Ground-state bootstrap of two planar rotors with gear-like coupling

The angles φⱼ have period 2π, and nⱼ = −i ∂/∂φⱼ has no cut-off. H = n₁² + n₂² + V, with
  V = −cos 2φ₂ − 4 cos(2φ₁ + φ₂).
Bound the ground energy E₀ on both sides.

Bounds are rounded outwards (lower ones down, upper ones up). Gaps and growth factors come from the printed numbers, and keep two significant digits.

The ground state is invariant under φ₁ → φ₁ + π and (φ₁, φ₂) → (−φ₁, −φ₂). For an angle θ, write i[H, θ] = 2κm with [θ, m] = i, and V′ = i[m, V]. The stationarity of m sin tθ is the recursion 2κt⟨m cos tθ m⟩ = ⟨V′ sin tθ⟩ − ½κt³⟨cos tθ⟩. For instance, at t = 1:
  θ = 2φ₁ + φ₂: κ = 5, m = 0.4n₁ + 0.2n₂, V′ = 0.4 sin 2φ₂ + 4 sin(2φ₁ + φ₂)
    ⟨m cos θ m⟩ = 0.2 − 0.25⟨cos(2φ₁ + φ₂)⟩ + 0.02⟨cos(2φ₁ − φ₂)⟩ − 0.02⟨cos(2φ₁ + 3φ₂)⟩ − 0.2⟨cos(4φ₁ + 2φ₂)⟩
  θ = 2φ₂: κ = 4, m = 0.5n₂, V′ = sin 2φ₂ + 2 sin(2φ₁ + φ₂)
    ⟨m cos θ m⟩ = (1 − 4⟨cos 2φ₂⟩ + 2⟨cos(2φ₁ − φ₂)⟩ − ⟨cos 4φ₂⟩ − 2⟨cos(2φ₁ + 3φ₂)⟩)/16

For a real periodic F, H is the local energy ε = (H exp F)/exp F plus a positive form in the operators ∂ⱼ − ∂ⱼF. Take
  F = 0.2 cos 2φ₂ + 0.5 cos(2φ₁ + φ₂)
  ∂₁F = −sin(2φ₁ + φ₂)
  ∂₂F = −0.4 sin 2φ₂ − 0.5 sin(2φ₁ + φ₂)
  ε = −0.705 − 0.2 cos 2φ₂ − 1.5 cos(2φ₁ + φ₂) − 0.2 cos(2φ₁ − φ₂) + 0.08 cos 4φ₂ + 0.2 cos(2φ₁ + 3φ₂) + 0.625 cos(4φ₁ + 2φ₂)
A sum of squares proves ε ≥ −2.23, so E₀ ≥ −2.23. With more harmonics,
  F = 0.23 cos 2φ₂ + 0.61 cos(2φ₁ + φ₂) + 0.05 cos(2φ₁ − φ₂) − 0.01 cos 4φ₂ − 0.01 cos(2φ₁ + 3φ₂) − 0.03 cos(4φ₁ + 2φ₂)
  ε = −1.05275 − 0.1104 cos 2φ₂ − 0.7762 cos(2φ₁ + φ₂) − 0.036 cos(2φ₁ − φ₂) + 0.1191 cos 4φ₁ − 0.0537 cos 4φ₂ + 0.1616 cos(2φ₁ + 3φ₂) + 0.0474 cos(2φ₁ − 3φ₂) + 0.32975 cos(4φ₁ + 2φ₂) + 0.00385 cos(4φ₁ − 2φ₂) − 0.0184 cos 6φ₂ − 0.009 cos(6φ₁ + φ₂) − 0.0382 cos(2φ₁ + 5φ₂) − 0.002 cos(2φ₁ − 5φ₂) − 0.0703 cos(4φ₁ + 4φ₂) + 0.0008 cos 8φ₂ − 0.183 cos(6φ₁ + 3φ₂) + 0.0012 cos(2φ₁ + 7φ₂) + 0.00305 cos(4φ₁ + 6φ₂) + 0.0042 cos(6φ₁ + 5φ₂) + 0.009 cos(8φ₁ + 4φ₂)
Now ε ≥ −1.76, so E₀ ≥ −1.76.

At level L, an operator O combines products of up to L of V's exponentials, and of up to L − 1 with one nⱼ. Every state has ⟨O†O⟩ ≥ 0, and the ground state is stationary and has ⟨O†[H, O]⟩ ≥ 0 too. The least and greatest ⟨H⟩ that they allow bound E₀, by exactly checked semidefinite duals. The gap is from the lower bound to the best trial energy, relative to the energy gained from V, −E₀ ≈ 1.44.

L | operators | lower, from ⟨O†O⟩ alone | lower | upper | gap | seconds
1 | 7 | −1.95 | −1.70 | none | 0.18 | 0.06
2 | 23 | −1.482 | −1.4416 | 0.20 | 0.0015 | 0.2
3 | 51 | −1.4438 | −1.4393757 | −0.51 | 9.7×10⁻⁷ | 1

Trial states give E₀ ≤ −0.92 (a product state) and E₀ ≤ −1.4393743 (all |nⱼ| ≤ 15). With constraints left out at level 2:

restriction | lower | distance from the best trial energy grows by
only multiples of one term's angle | −1.4445 | ×2.3
⟨O†[H, O]⟩ ≥ 0 only at level 1, stationarity kept | −1.479 | ×18
no product of two exponentials | −1.501 | ×28
no new operator uses 2φ₁ + φ₂ | −1.68 | ×110
no new operator uses 2φ₂ | −1.471 | ×14

The constraints bound other means too. The last two columns are uncertified.

mean of | certified at level 2, with ⟨H⟩ ≤ the trial energy | an optimum of ⟨O†O⟩ ≥ 0 at level 1 | product state
cos(2φ₁ + φ₂) | [0.551, 0.573] | 0.62 | 0.47
cos 2φ₂ | [0.244, 0.274] | 0.40 | 0.49
n₁² | [0.726, 0.798] | 0.64 | 0.76
n₁n₂ | [0.335, 0.369] | 0.25 | 0 within 10⁻⁴
n₂² | [0.292, 0.324] | 0.30 | 0.67

Second-order perturbation theory gives −1.725, which is provably too low. The harmonic approximation min V + ½Σω, with min V ≈ −5 and ω ≈ 2.47, 6.47, gives −0.53, which is provably too high.